Two electrons in an oblate quantum dot

Two electrons in a trap with frequencies 1, 1 and 3 have the relative Hamiltonian H = p² + ¼[x² + y² + 9z²] + λ/r on ℝ³, in oscillator units, with λ = 9. E₁ ≤ E₂ ≤ … are its singlet levels that are even in z, with angular momentum 0 about that axis.

Bounds, including ρ, are rounded outwards (lower ones down, upper ones up). Gaps come from the printed numbers.

At λ = 0, the levels 3(i + ½) + (j + 1), with i even and j = 0, 2, …, begin with 2.5 at (0, 0), 4.5 at (0, 2), 6.5 at (0, 4), 8.5 at (0, 6), 8.5 at (2, 0), 10.5 at (0, 8), 10.5 at (2, 2) and 12.5 at (0, 10). The tangent 9/r ≥ 13.5/2.7 − 4.5r²/2.7³ takes 0.9145 off each squared trap frequency, leaving modes 2.8435 and 0.2924. So E₁ ≥ 6.714 from 5.0000 + 0.5 × 2.8435 + 1 × 0.2924 and E₂ ≥ 7.298 from 5.0000 + 0.5 × 2.8435 + 3 × 0.2924.

Trial functions are rᵏ Y(l, m = 0) exp(−0.425r²), with θ the angle from the z axis and |l| ≤ k ≤ D. H sends rᵏ to [l(l + 1) − k(k + 1)]rᵏ⁻² + λrᵏ⁻¹ + (1.7k + 2.55)rᵏ + (−0.4725 + 2 cos²θ)rᵏ⁺², and between l = 0, 2 and 4, cos²θ has diagonal 1/3, 11/21, 39/77 and couplings √(4/45) and √(16/245).

Levels rise with λ, and if Eₙ₊₁ ≥ ρ, a state with mean η < ρ and variance σ² proves Eₙ ≥ η − σ²/(ρ − η). So start from E₈ ≥ 12.5, and raise λ while the Ritz value of E₇ (D = 28) stays under that.
λ | Ritz values just below η | η − σ²/(ρ − η) | from here on
3.75 | 8.50, 10.23, 10.73, 12.01 | 12.4440 − (2.3×10⁻⁵)/(12.5 − 12.4440) | E₇ ≥ 12.443
4.5 | 7.14, 8.86, 10.57, 11.10 | 12.3098 − (3.4×10⁻⁵)/(12.443 − 12.3098) | E₆ ≥ 12.309
7 | 6.59, 8.29, 10.00, 11.66 | 12.2235 − (2.9×10⁻⁶)/(12.309 − 12.2235) | E₅ ≥ 12.223
8.25 | 7.10, 8.81, 10.52 | 12.1827 − (1.4×10⁻⁵)/(12.223 − 12.1827) | E₄ ≥ 12.182

At λ = 9, take ρ = 12.182. On the lowest three Ritz vectors, each negative eigenvalue μ of H − ρ against (H − ρ)² gives one of Lehmann's lower bounds ρ + 1/μ, from E₃ down. E₁'s gap is relative to its Coulomb shift 4.90.
D | functions | E₃ | E₂ | E₁ | σ² for E₁ | gap | time
4 | 9 | [8.50, 13.57] | [6.60, 10.48] | ≤ 7.682 | 1.6 | – | 8 ms
6 | 16 | [9.36, 12.22] | [7.39, 9.59] | ≤ 7.465 | 0.58 | – | 10 ms
8 | 25 | [9.41, 11.40] | [7.43, 9.26] | [5.25, 7.41] | 0.16 | 44% | 10 ms
12 | 49 | [10.28, 10.88] | [9.058, 9.114] | [7.3957, 7.3972] | 0.0056 | 0.031% | 20 ms
16 | 81 | [10.782, 10.825] | [9.1051, 9.1066] | [7.396798, 7.396824] | 0.00012 | 0.00053% | 50 ms
24 | 169 | [10.821562, 10.821603] | [9.10636012, 9.10636073] | [7.396818638, 7.396818644] | 2.5×10⁻⁸ | 1.2×10⁻⁷% | 0.11 s
Neither 4.5 nor 7.298 could have served as Temple's ρ for E₁. E₁'s trial state has weights 0.5531, 0.3340, 0.0914, 0.0181, 0.0029, 0.0004 in l = 0, 2, 4, 6, 8, 10, and under 0.0001 in each other l.